Ground-state bootstrap of two planar rotors with chiral coupling

The angles φⱼ have period 2π, and nⱼ = −i ∂/∂φⱼ has no cut-off. H = n₁² + n₂² + V, with
  V = 4 cos φ₁ + 4 cos φ₂ + 4 sin(φ₁ − φ₂) − 6 cos 3φ₁ − 6 cos 3φ₂.
Bound the ground energy E₀ on both sides.

Bounds, including derived ones, are rounded outwards (lower ones down, upper ones up). Gaps and growth factors come from the printed numbers, and keep two significant digits.

The ground state is invariant under (φ₁, φ₂) → (−φ₂, −φ₁). For an angle θ, write i[H, θ] = 2κm with [θ, m] = i, and V′ = i[m, V]. The stationarity of m sin tθ is the recursion 2κt⟨m cos tθ m⟩ = ⟨V′ sin tθ⟩ − ½κt³⟨cos tθ⟩. For instance, at t = 1:
  θ = 3φ₁: κ = 9, m = (1/3)n₁, V′ = (−4 sin φ₁ + 4 cos(φ₁ − φ₂) + 18 sin 3φ₁)/3
    ⟨m cos θ m⟩ = (18 − 4⟨cos 2φ₁⟩ − 27⟨cos 3φ₁⟩ + 4⟨sin(2φ₁ + φ₂)⟩ + 4⟨cos 4φ₁⟩ + 4⟨sin(4φ₁ − φ₂)⟩ − 18⟨cos 6φ₁⟩)/108
  θ = φ₁: κ = 1, m = n₁, V′ = −4 sin φ₁ + 4 cos(φ₁ − φ₂) + 18 sin 3φ₁
    ⟨m cos θ m⟩ = −1 − 0.25⟨cos φ₁⟩ + ⟨sin φ₂⟩ + 5.5⟨cos 2φ₁⟩ + ⟨sin(2φ₁ − φ₂)⟩ − 4.5⟨cos 4φ₁⟩
  θ = φ₁ − φ₂: κ = 2, m = 0.5n₁ − 0.5n₂, V′ = −2 sin φ₁ + 2 sin φ₂ + 4 cos(φ₁ − φ₂) + 9 sin 3φ₁ − 9 sin 3φ₂
    ⟨m cos θ m⟩ = −0.25⟨cos φ₁⟩ − 0.25⟨cos φ₂⟩ − 0.25⟨cos(φ₁ − φ₂)⟩ + 1.125⟨cos(2φ₁ + φ₂)⟩ + 0.25⟨cos(2φ₁ − φ₂)⟩ + 1.125⟨cos(φ₁ + 2φ₂)⟩ + 0.25⟨cos(φ₁ − 2φ₂)⟩ + 0.5⟨sin(2φ₁ − 2φ₂)⟩ − 1.125⟨cos(4φ₁ − φ₂)⟩ − 1.125⟨cos(φ₁ − 4φ₂)⟩

For a real periodic F, H is the local energy ε = (H exp F)/exp F plus a positive form in the operators ∂ⱼ − ∂ⱼF. Take
  F = −0.55 cos φ₁ − 0.55 cos φ₂ − 0.26 sin(φ₁ − φ₂) + 0.41 cos 3φ₁ + 0.41 cos 3φ₂
  ∂₁F = 0.55 sin φ₁ − 0.26 cos(φ₁ − φ₂) − 1.23 sin 3φ₁
  ∂₂F = 0.55 sin φ₂ + 0.26 cos(φ₁ − φ₂) − 1.23 sin 3φ₂
  ε = −1.883 + 3.45 cos φ₁ − 0.143 sin φ₁ + 3.45 cos φ₂ + 0.143 sin φ₂ + 0.82775 cos 2φ₁ + 3.48 sin(φ₁ − φ₂) + 0.82775 cos 2φ₂ − 2.31 cos 3φ₁ − 0.3198 sin(2φ₁ + φ₂) + 0.143 sin(2φ₁ − φ₂) + 0.3198 sin(φ₁ + 2φ₂) + 0.143 sin(φ₁ − 2φ₂) − 2.31 cos 3φ₂ − 0.6765 cos 4φ₁ − 0.0676 cos(2φ₁ − 2φ₂) − 0.6765 cos 4φ₂ − 0.3198 sin(4φ₁ − φ₂) − 0.3198 sin(φ₁ − 4φ₂) + 0.75645 cos 6φ₁ + 0.75645 cos 6φ₂
A sum of squares proves ε ≥ −12.2, so E₀ ≥ −12.2.

At level L, an operator O combines products of up to L of V's exponentials, and of up to L − 1 with one nⱼ. Every state has ⟨O†O⟩ ≥ 0, and the ground state is stationary and has ⟨O†[H, O]⟩ ≥ 0 too. The least and greatest ⟨H⟩ that they allow bound E₀, by exactly checked semidefinite duals. The gap is from the lower bound to the best trial energy, relative to the zero-point energy, E₀ − min V ≈ 9.48.

L | operators | lower, from ⟨O†O⟩ alone | lower | upper | gap | seconds
1 | 13 | −11.77 | −11.32 | none | 0.091 | 0.07
2 | 73 | −10.4581 | −10.45470 | 1.78 | 2.5×10⁻⁵ | 5

Trial states give E₀ ≤ −10.436 (a product state) and E₀ ≤ −10.45446 (all |nⱼ| ≤ 15). With constraints left out at level 2:

restriction | lower | distance from the best trial energy grows by
no exponential multiplies an nⱼ | −10.465 | ×44
only multiples of one term's angle | −10.4583 | ×16
⟨O†[H, O]⟩ ≥ 0 only at level 1, stationarity kept | −10.4563 | ×7.7
no new operator uses φ₁ or φ₂ | −10.485 | ×130
no new operator uses φ₁ − φ₂ | −10.45517 | ×3.0

The constraints bound other means too. The last two columns are uncertified.

mean of | certified at level 2, with ⟨H⟩ ≤ the trial energy | an optimum of ⟨O†O⟩ ≥ 0 at level 1 | product state
sin(φ₁ − φ₂) | [−0.8496, −0.8472] | −0.84 | −0.84
cos φ₁ | [−0.57908, −0.57845] | −0.54 | −0.58
cos 3φ₁ | [0.5245, 0.5264] | 0.58 | 0.53
n₁² | [1.931, 1.944] | 1.42 | 1.95
n₁n₂ | [−0.1157, −0.1139] | −0.11 | 0 within 10⁻⁴
cos(φ₁ − φ₂) | [−0.1921, −0.1868] | −0.16 | −0.20

O = 0.5 cos φ₁ − sin φ₁ − 0.5 cos φ₂ − sin φ₂ + 0.2 cos 3φ₁ − 0.2 cos 3φ₂ has zero mean, ⟨O[H, O]⟩ ≤ 0.149 and ⟨O²⟩ ≥ 0.035, so E₁ − E₀ ≤ 4.258 (diagonalization gives 2.988). The harmonic approximation min V + ½Σω, with min V ≈ −19.938 and ω ≈ 10.44, 11.13, gives −9.153, which is provably too high.